A one-dimensional cluster A₄B with contact forces

The real line holds four bosons A of mass 3 and one particle B of mass 1. H = Σpᵢ²/2mᵢ + Σgᵢⱼδ(xᵢ − xⱼ) over ten pairs (ħ = 1), where g(AA) = −1 and g(AB) = −1. Is A₄B stable, and where is the bottom E of its spectrum?

Decimal bounds, including those on the margin of stability, are rounded outwards (lower ones down, upper ones up). Percentages come from the printed bounds.

A pair of reduced mass μ has the cusp exp(−κ|x|), with κ = −μg: κ(AA) = 1 × 3/2 = 3/2 and κ(AB) = 1 × 3/4 = 3/4. So A₂ is bound at −½ × 3/2 × 1 = −3/4 and AB is bound at −½ × 3/4 × 1 = −3/8.

Hall–Post: the internal kinetic energy is the sum of the pairs' relative ones with weights (mᵢ + mⱼ)/13, and each weight divides that pair's energy. That gives E ≥ −6 × (3/4)/(6/13) − 4 × (3/8)/(4/13) = −117/8 = −14.6250.

Barta: E is at least the least Hψ/ψ of any positive ψ. The product ψ of the ten cusps cancels every δ, and decays in each gap at the rate a = Σκ of the pairs spanning it. With vᵢ = −∂ᵢ ln ψ/mᵢ, the three orderings up to reflection have
ordering | a | v | Hψ/ψ = −Σ½mv² | probability
AAAAB | 21/4, 15/2, 27/4, 3 | −7/4, −3/4, 1/4, 5/4, 3 | −147/32 − 27/32 − 3/32 − 75/32 − 9/2 = −99/8 | 35/64
AAABA | 21/4, 15/2, 27/4, 21/4 | −7/4, −3/4, 1/4, 3/2, 7/4 | −147/32 − 27/32 − 3/32 − 9/8 − 147/32 = −45/4 | 5/16
AABAA | 21/4, 15/2, 15/2, 21/4 | −7/4, −3/4, 0, 3/4, 7/4 | −147/32 − 27/32 − 27/32 − 147/32 = −87/8 | 9/64
The least value, in AAAAB, proves E ≥ −99/8 = −12.3750. The probabilities go as 1/Πa, halved for AABAA with no separate mirror image, and averaging gives E ≤ −189/16 = −11.8125.

The v need not be a gradient. Squaring ∂ᵢ + mᵢvᵢ proves E ≥ −max Σ½mv² whenever the separation speeds of two neighbours, before and after their exchange, add up to at least −2g: 2 for AA and 2 for AB. The optimum rounds to this, with v reversed and negated in mirror images.
ordering | v | Σ½mv²
AAAAB | −1.74, −0.74, 0.26, 1.26, 2.82 | 11.8218
AAABA | −1.78, −0.78, 0.22, 1.41, 1.85 | 11.8656
AABAA | −1.81, −0.81, 0, 0.81, 1.81 | 11.7966
In AAAAB, for instance, AA has 2 × 1 = 2 and AB has 1.56 + 0.44 = 2 with AAABA. Hence E ≥ −11.8656.

For an upper bound, let the rate in a gap depend freely on the two groups that it separates: a = 5.3 for A–A₃B, 2.9 for B–A₄, 7.6 for A₂–A₂B and 6.7 for AB–A₃.
ordering | probability, rounded to sum to 1 | v | Σ½mv² | contacts Σga
AAAAB | 0.5592 | −53/30, −23/30, 0.3, 19/15, 2.9 | 12.31 | −5.3 − 7.6 − 6.7 − 2.9 = −22.5
AAABA | 0.3059 | −53/30, −23/30, 0.3, 1.4, 53/30 | 11.36 | −5.3 − 7.6 − 6.7 − 5.3 = −24.9
AABAA | 0.1349 | −53/30, −23/30, 0, 23/30, 53/30 | 11.13 | −5.3 − 7.6 − 7.6 − 5.3 = −25.8
The unrounded entries give E ≤ −11.8196, and sums of 3, 8 and 24 such functions, with identical particles told apart and then symmetrized, give −11.8235, −11.8241 and −11.8249 (3.9 s).

Against E ≤ −11.8249, relative gaps are 24% for Hall–Post, 4.7% for Barta and 0.054% for the unrounded v, whose bound is −11.8313 (7 ms). Uncertified, the optimum's multipliers (and the trial state) give probability 0.576 (0.567) to AAAAB, 0.294 (0.300) to AAABA and 0.130 (0.133) to AABAA, while ⟨δ⟩ is 2.72 (2.72) for AA and 1.84 (1.83) for AB.

The same bound on the fragments gives thresholds of −15/2 for B + A₄, at least −5.5416 for A + A₃B, −27/8 for AB + A₃ and at least −2.7228 for A₂ + A₂B. So A₄B is stable, by at least 4.3249 and at most 4.3313, against B + A₄.